Handy–Bessis bounds for a linear rotor in the potential −3 cos θ − 15 cos²θ, with M = 1

A linear rigid rotor at an angle θ to a field has H = J² + V, with V = −3 cos θ − 15 cos²θ, in units of its rotational constant. Its angular momentum about the field is M = 1, and J is not truncated. Bound the lowest level of this sector, E₀.

Bounds, including derived ones, are rounded outwards (lower ones down, upper ones up). Widths and widening factors come from the printed numbers, and keep two significant digits.

Let z = cos θ, with a prime for d/dz. The lowest state has no node, so μₜ = ∫zᵗ Gψ dz, with G = (1 − z²)^(1/2), are the moments of a positive measure. For a test function Gh, (H − E)Gh = GR with
  R = (z² − 1)h″ + 4zh′ + (−15z² − 3z + 2 − E)h.
At E = E₀, ∫GRψ dz = 0. Taking h = zᵗ gives
  −15μₜ₊₂ − 3μₜ₊₁ + [(t + 1)(t + 2) − E]μₜ − t(t − 1)μₜ₋₂ = 0
With μ₀ = 1, in terms of E and μ₁,
  μ₂ = (2 − E − 3μ₁)/15
  μ₃ = (−2 + E + 33μ₁ − 5Eμ₁)/75
  μ₄ = (−24 − 73E + 5E² − 279μ₁ + 30Eμ₁)/1125
  μ₅ = (−176 + 183E − 10E² + 1329μ₁ − 695Eμ₁ + 25E²μ₁)/5625
  μ₆ = (−12072 − 6879E + 1145E² − 25E³ − 32337μ₁ + 7980Eμ₁ − 225E²μ₁)/84375

Their Hankel matrix must be positive, also when weighted by 1 − z². For instance,
  μ₂ − μ₁² = (2 − E − 3μ₁ − 15μ₁²)/15 ≥ 0
  μ₂μ₄ − μ₃² = (−12 − 22E + 16E² − E³ − 18μ₁ + 60Eμ₁ − 3E²μ₁ − 486μ₁² + 180Eμ₁² − 15E²μ₁²)/3375 ≥ 0
Where that fails, some h has R > 0, which the integral above forbids at E₀. At E = −5.3,
  h = z⁴ + 0.5z² + 0.34
  h′ = 4z³ + z
  h″ = 12z² + 1
  R = −15z⁶ − 3z⁵ + 27.8z⁴ − 1.5z³ − 8.45z² − 1.02z + 1.482
R is positive for −1 < z < 1, with minimum 0.078 at z ≈ 0.517. As h > 0 too, the local energy E + R/h exceeds E, and E₀ > −5.3 (Barta).
At E = −4.1,
  h = z⁶ + z⁵ + z⁴ + 1.5z³ + 2z² + 1.1z + 0.66
  h′ = 6z⁵ + 5z⁴ + 4z³ + 4.5z² + 4z + 1.1
  h″ = 30z⁴ + 20z³ + 12z² + 9z + 4
  R = −15z⁸ − 18z⁷ + 42.1z⁶ + 20.6z⁵ − 30.4z⁴ − 6.35z³ + 7z² + 0.13z + 0.026
R is positive for −1 < z < 1, with minimum 0.025 at z ≈ −0.00918. Also h > 0, so E₀ > −4.1.
At E = −2.6,
  h = −z⁴ − 4z³ − 2z² − 2z − 0.4
  h′ = −4z³ − 12z² − 4z − 2
  h″ = −12z² − 24z − 4
  R = 15z⁶ + 63z⁵ + 9.4z⁴ − 54.4z³ − 5.2z² + 8z + 2.16
R is positive for −1 < z < 1, with minimum 0.15 at z ≈ 0.606. Here h changes sign at z ≈ −0.230. Kept only where h < 0, so that hR < 0, the test function is a trial state of energy below E, so E₀ < −2.6.
At E = −3.86,
  h = −z⁶ − 2z⁵ − 2z⁴ − 3z³ − 3z² − 2.2z − 1
  h′ = −6z⁵ − 10z⁴ − 8z³ − 9z² − 6z − 2.2
  h″ = −30z⁴ − 40z³ − 24z² − 18z − 6
  R = 15z⁸ + 33z⁷ − 23.86z⁶ − 40.72z⁵ + 16.28z⁴ + 10.42z³ − 1.98z² − 0.692z + 0.14
R is positive for −1 < z < 1, with minimum 0.017 at z ≈ 0.207. Here h changes sign at z ≈ −0.841, so E₀ < −3.86.
The table has the best bounds found as more moments are used, each with an exactly checked h. Diagonalization guides the search for E. The interval's width is relative to the first excitation energy in this sector, E₁ − E₀ ≈ 3.96.

moments up to | matrix size | E₀ | width | seconds
z² | 2 | [−16.1, 2.2] | 4.6 | 0.02
z⁴ | 3 | [−8.3, −0.8] | 1.9 | 0.02
z⁶ | 4 | [−4.9, −3.0] | 0.48 | 0.02
z⁸ | 5 | [−4.06, −3.89] | 0.043 | 0.03
z¹⁰ | 6 | [−3.9716, −3.9629] | 0.0022 | 0.03
z¹² | 7 | [−3.96708, −3.96678] | 7.6×10⁻⁵ | 0.04
z¹⁴ | 8 | [−3.9669237, −3.9669165] | 1.8×10⁻⁶ | 0.04
z¹⁶ | 9 | [−3.96692006, −3.96691992] | 3.5×10⁻⁸ | 0.06

With moments up to z⁸: leaving out the matrix weighted by 1 − z² widens the interval to [−130.4, −3.77], by a factor of 740.

E₀ is concave in the coefficient of z in V, with slope ⟨z⟩. The same method gives E₀ ≥ −4.296888 at −3.5 and E₀ ≥ −3.6442058 at −2.5. The chords to E₀ ≤ −3.96691992 at −3 put ⟨z⟩ in [0.645, 0.660], and diagonalization gives 0.653.

Perturbation theory about the free rotor multiplies its lowest state by 1 + h₁ + h₂ + …, with
  h₁ = 0.75z + 1.5z²
  h₂ = (210z + 207z² + 245z³ + 225z⁴)/280
Its partial sums, of the terms as rounded, compare with the best bounds on E₀ as follows.

order | energy term | sum | (sum − nearer bound)/(E₁ − E₀)
0 and 1 | −1 | −1.000 | 0.75
2 | −207/140 ≈ −1.479 | −2.479 | 0.38
3 | −387/350 ≈ −1.106 | −3.585 | 0.096
4 | ≈ −0.838 | −4.423 | −0.12
5 | ≈ −0.489 | −4.912 | −0.24
6 | ≈ −0.029 | −4.941 | −0.25

Let E* be the lowest level for M = 2. With test functions (1 − z²) h,
  R = (z² − 1)h″ + 6zh′ + (−15z² − 3z + 6 − E)h
  −15μₜ₊₂ − 3μₜ₊₁ + [(t + 2)(t + 3) − E]μₜ − t(t − 1)μₜ₋₂ = 0
  μ₂ = (6 − E − 3μ₁)/15
  μ₃ = (−6 + E + 63μ₁ − 5Eμ₁)/75
  μ₄ = (468 − 133E + 5E² − 489μ₁ + 30Eμ₁)/1125
At E = 2.63,
  h = z⁶ + z⁵ + 2z⁴ + 2.3z³ + 3.9z² + 2.2z + 2.32
  h′ = 6z⁵ + 5z⁴ + 8z³ + 6.9z² + 7.8z + 2.2
  h″ = 30z⁴ + 20z³ + 24z² + 13.8z + 7.8
  R = −15z⁸ − 18z⁷ + 36.37z⁶ + 12.87z⁵ − 16.66z⁴ − 1.749z³ + 2.343z² − 0.146z + 0.0184
R is positive for −1 < z < 1, with minimum 0.016 at z ≈ 0.0329. Also h > 0, so E* > 2.63.
At E = 2.73,
  h = −z⁶ − 2z⁵ − 3.5z⁴ − 4z³ − 6.6z² − 3.96z − 4
  h′ = −6z⁵ − 10z⁴ − 14z³ − 12z² − 13.2z − 3.96
  h″ = −30z⁴ − 40z³ − 42z² − 24z − 13.2
  R = 15z⁸ + 33z⁷ − 10.77z⁶ − 36.04z⁵ + 3.555z⁴ + 10.12z³ − 0.102z² − 0.7092z + 0.12
R is positive for −1 < z < 1, with minimum 0.044 at z ≈ 0.164. Here h < 0, so the local energy E + R/h is below E, and E* < 2.73.
Moments up to z¹⁶ put E* in [2.68754988, 2.68754992], and E* − E₀ in [6.65446980, 6.65446998].